A one-dimensional mixture of two Bose gases and one Fermi gas with contact repulsion

Spinless particles fill an infinite line, with ħ = 1, total density 1 and pair potentials λc δ(x − x′). We bound the ground-state energy per particle, E, at λ = 0.05, 0.2, 1 and 2.

Species | Density | Mass | c with A | c with B | c with C
A (boson) | 0.3 | 1 | 3 | 2 | 1
B (boson) | 0.3 | 0.5 | 2 | 2 | 1
C (fermion) | 0.4 | 5 | 1 | 1 | –

Bounds on E and e(γ) are rounded outwards (lower ones down, upper ones up). Gaps come from the printed numbers.

A Lieb–Liniger gas of density n, inverse mass μ and coupling g has the energy density μn³e(γ)/2, with γ = g/(μn). Here e rises from γ at weak coupling to π²/3, and is enclosed from its integral equation, at the unrounded γ. The lowest state of any symmetry is bosonic, so this is a lower bound for any set of species that share μ and g. Split H into such pieces, where the μ's of those that hold a species add to at most its 1/mass, and the g's of those that hold a pair to at most its λc. The pieces' energies add to a lower bound. Like fermions never meet, so their coupling counts as ∞.

λ | Piece | n | μ | g | γ | e(γ) ≥ | Energy
0.05 | ABC | 1 | 0.037 | 0.05 | 1.35 | 0.8000 | 0.01480
0.05 | AB | 0.6 | 0.66 | 0.05 | 0.126 | 0.1082 | 0.00771
0.05 | A | 0.3 | 0.303 | 0.05 | 0.550 | 0.3962 | 0.00162
0.05 | C | 0.4 | 0.163 | ∞ | ∞ | 3.289 | 0.01716
So E ≥ 0.0412.
0.2 | ABC | 1 | 0.15 | 0.2 | 1.33 | 0.7923 | 0.05942
0.2 | AB | 0.6 | 0.62 | 0.2 | 0.538 | 0.3888 | 0.02603
0.2 | A | 0.3 | 0.23 | 0.2 | 2.90 | 1.325 | 0.00411
0.2 | C | 0.4 | 0.05 | ∞ | ∞ | 3.289 | 0.00526
So E ≥ 0.0948.
1 | ABC | 1 | 0.2 | 1 | 5.00 | 1.768 | 0.1768
1 | AB | 0.6 | 0.77 | 1 | 2.16 | 1.106 | 0.0920
1 | A | 0.3 | 0.03 | 1 | 111 | 3.174 | 0.0013
So E ≥ 0.270.
2 | ABC | 1 | 0.2 | 1.96 | 9.80 | 2.296 | 0.2296
2 | AB | 0.6 | 0.8 | 2 | 4.17 | 1.618 | 0.1398
2 | B | 0.3 | 1 | 0.04 | 0.133 | 0.1138 | 0.0015
So E ≥ 0.370. Unused coupling: AA 2.04, AB 0.04, AC 0.04, BC 0.04.

From above, a group of species shares one Lieb–Liniger wavefunction, with μ averaged over its particles and g over its pairs. Groups that overlap are independent, and add the mean field λc n n′ for each two of their species. Separate domains divide the line; n is then the density inside one, and its energy is weighted by its share.

λ | Group | Domain (share) | n | μ | g | γ | e(γ) ≤ | Energy
0.05 | AB | 1 (1) | 0.6 | 1.5 | 0.1125 | 0.125 | 0.1073 | 0.01738
0.05 | C | 1 (1) | 0.4 | 0.2 | ∞ | ∞ | 3.290 | 0.02106
Mean field adds 0.01200, so E ≤ 0.0505.
0.2 | AB | 1 (1) | 0.6 | 1.5 | 0.45 | 0.500 | 0.3660 | 0.05929
0.2 | C | 1 (1) | 0.4 | 0.2 | ∞ | ∞ | 3.290 | 0.02106
Mean field adds 0.04800, so E ≤ 0.1284.
1 | A | 1 (0.65) | 6/13 | 1 | 3 | 6.50 | 1.984 | 0.0634
1 | C | 1 (0.65) | 8/13 | 0.2 | ∞ | ∞ | 3.290 | 0.0498
1 | B | 2 (0.35) | 6/7 | 2 | 2 | 1.17 | 0.7183 | 0.1583
Mean field adds 0.1846, so E ≤ 0.457.
2 | A | 1 (0.34) | 15/17 | 1 | 6 | 6.80 | 2.020 | 0.2359
2 | B | 2 (0.33) | 10/11 | 2 | 4 | 2.20 | 1.118 | 0.2772
2 | C | 3 (0.33) | 40/33 | 0.2 | ∞ | ∞ | 3.290 | 0.1934
So E ≤ 0.707.

Method | λ = 0.05 | λ = 0.2 | λ = 1 | λ = 2
E ≥, pieces of one species (0.03 s per λ) | 0.0297 | 0.0477 | 0.091 | 0.111
E ≥, pieces of up to two species (0.06 s) | 0.0391 | 0.0824 | 0.211 | 0.280
E ≥, pieces of up to three species (0.08 s) | 0.0412 | 0.0948 | 0.270 | 0.370
E ≤, all independent | 0.0508 | 0.1318 | 0.512 | 0.952
E ≤, one group | 1.6121 | 1.6121 | 1.613 | 1.613
E ≤, all apart | 0.1071 | 0.2226 | 0.523 | 0.707
E ≤, best grouping | 0.0505 | 0.1284 | 0.457 | 0.707
best gap/upper bound | 18% | 26% | 41% | 48%